Three qubits on a chain with ZZ coupling, and one mode with transverse coupling

With Pauli matrices X, Y, Z and an untruncated oscillator a, in units of a's quantum,
H = 0.5(Z₁ + Z₂ + Z₃) − 0.25(Z₁Z₂ + Z₂Z₃) + a†a + (X₁ + X₂ + X₃)(a + a†).
Bound the ground energy E from below, by sums of squares and by constraints on the ground state's moments.

Bounds are rounded outwards (lower ones down, upper ones up). Gaps and percentages come from the printed numbers, unless stated otherwise.

H is real and commutes with Z₁Z₂Z₃(−1)^(a†a) and the relabelling (3 → 1, 1 → 3). A Ritz state with up to 40 quanta gives E ≤ −9.0735420, which is S ≈ 7.07 below the uncoupled level at −2.000. Dropping the square A†A with A = X₁ + X₂ + X₃ + a leaves −3 + 0.5(Z₁ + Z₂ + Z₃) − 2(X₁X₂ + X₁X₃ + X₂X₃) − 0.25(Z₁Z₂ + Z₂Z₃), so E ≥ −9.1980, a gap of 0.018 S.

Any other squares A†A may be dropped too, if what remains acts on the qubits alone. Letting A combine a, a† and qubit operators of the same symmetry gives −9.0851, closing 91% of that gap. Further terms in A, the best pair first, with the runners-up in brackets:
X₁X₃a and X₁X₃a†: −9.0754, 99% closed (in their place, the pair with Z₁Z₂Z₃a would reach about −9.0791 and that with Y₁Z₂Y₃a −9.0792).
Y₁Z₂Y₃a and Y₁Z₂Y₃a†: −9.0749, 99% closed (in their place, the pair with Z₁Z₂Z₃a would reach about −9.0749 and that with (Y₁Y₂Z₃a + Z₁Y₂Y₃a) −9.0750).
(Y₁Y₂Z₃a + Z₁Y₂Y₃a) and (Y₁Y₂Z₃a† + Z₁Y₂Y₃a†): −9.07424, 99% closed (in their place, the pair with Z₁Z₂Z₃a would reach about −9.07460 and that with X₁Z₂X₃a −9.07479).

Allowing every A that is linear in the oscillator is the same as minimizing ⟨H⟩ over moments of degree 2 with all ⟨A†A⟩ ≥ 0, and gives −9.07377. An eigenstate also has ⟨[H, O]⟩ = 0, which that optimum violates. Of the most violated cases, these four gain most, with shares from unrounded bounds:
[H, X₁Z₃a] = −Z₃ − iX₁Y₃ − X₁X₂Z₃ − X₁Z₃a + iY₁Z₃a − 0.5iY₁Z₂Z₃a − 2i(X₁Y₃a² + X₁Y₃a†a) has the mean −0.023. Imposed alone, it closes 13% of what is left.
[H, Z₁X₂a] = −Z₁ − iY₁X₂ − Z₁X₂X₃ − 0.5iY₂a − Z₁X₂a + iZ₁Y₂a − 0.5iZ₁Y₂Z₃a − 2i(Y₁X₂a² + Y₁X₂a†a) has the mean −0.022. Imposed alone, it closes 12% of what is left.
[H, X₁Z₂Z₃a] = −Z₂Z₃ − i(X₁Y₂Z₃ + X₁Z₂Y₃) − 0.5iY₁Z₃a − X₁Z₂Z₃a + iY₁Z₂Z₃a − 2i(X₁Y₂Z₃a² + X₁Y₂Z₃a†a + X₁Z₂Y₃a² + X₁Z₂Y₃a†a) has the mean 0.025. Imposed alone, it closes 10% of what is left.
[H, X₁Y₂Y₃a] = −Y₂Y₃ + i(X₁Y₂Z₃ + X₁Z₂Y₃) − i(X₁X₂Y₃a + X₁Y₂X₃a − Y₁Y₂Y₃a) − X₁Y₂Y₃a + 2i(X₁Y₂Z₃a² + X₁Y₂Z₃a†a + X₁Z₂Y₃a² + X₁Z₂Y₃a†a) has the mean −0.020. Imposed alone, it closes 7.5% of what is left.
A ground state has ⟨O†[H, O]⟩ ≥ 0 as well, since O cannot lower its energy. One case limits the fourth moment:
O = a²: ⟨2(X₁a†²a + X₂a†²a + X₃a†²a) + 2a†²a²⟩ ≤ 0.

In the table O runs over the products whose commutator fits the degree, and ⟨Oᵢ†[H, Oⱼ]⟩ is a positive matrix. A row keeps the bound from a subset of its constraints if that came out higher.
constraints | moments | lower bound | gap/S | time
degree 2: squares | 67 | −9.07377 | 3.2e-5 | 10 ms
and [H, O] | 67 | −9.073573 | 4.4e-6 | 20 ms
and O†[H, O] | 67 | −9.073573* | 4.4e-6 | 0.2 s
degree 4: squares alone | 161 | −9.07377 | 3.2e-5 | 0.1 s
and O†[H, O] for O = a² | 161 | −9.07369 | 2.1e-5 | 80 ms
and [H, O] | 161 | −9.0735470 | 7.1e-7 | 0.1 s
and O†[H, O] | 161 | −9.0735470* | 7.1e-7 | 2 s
*Proved, but the solver was too inaccurate to tell whether these constraints give more.
Squares of degree 4 alone gain nothing, as their quartic terms cannot cancel. The solver's residuals are bounded with the ground state's ‖aᵏψ‖ ≤ 3ᵏ, which follows from taking those powers for O. Maximizing ⟨H⟩ under the last row's constraints gives E ≤ −9.0720 with no trial state.

With ⟨H⟩ held below the Ritz bound, the sixth row encloses these moments of the equal mixture of ground states:
moment | first row's optimum (uncertified) | proved
⟨Z₁⟩ | −0.090 | [−0.0898, −0.0896]
⟨Z₂⟩ | −0.093 | [−0.0934, −0.0933]
⟨Z₁Z₂⟩ | 0.031 | [0.0297, 0.0298]
⟨X₁a⟩ | −2.974 | [−2.9740, −2.9737]
⟨X₂a⟩ | −2.972 | [−2.9723, −2.9721]
⟨a²⟩ | 8.919 | [8.9197, 8.9202]
⟨a†a⟩ | 8.917 | [8.9171, 8.9180]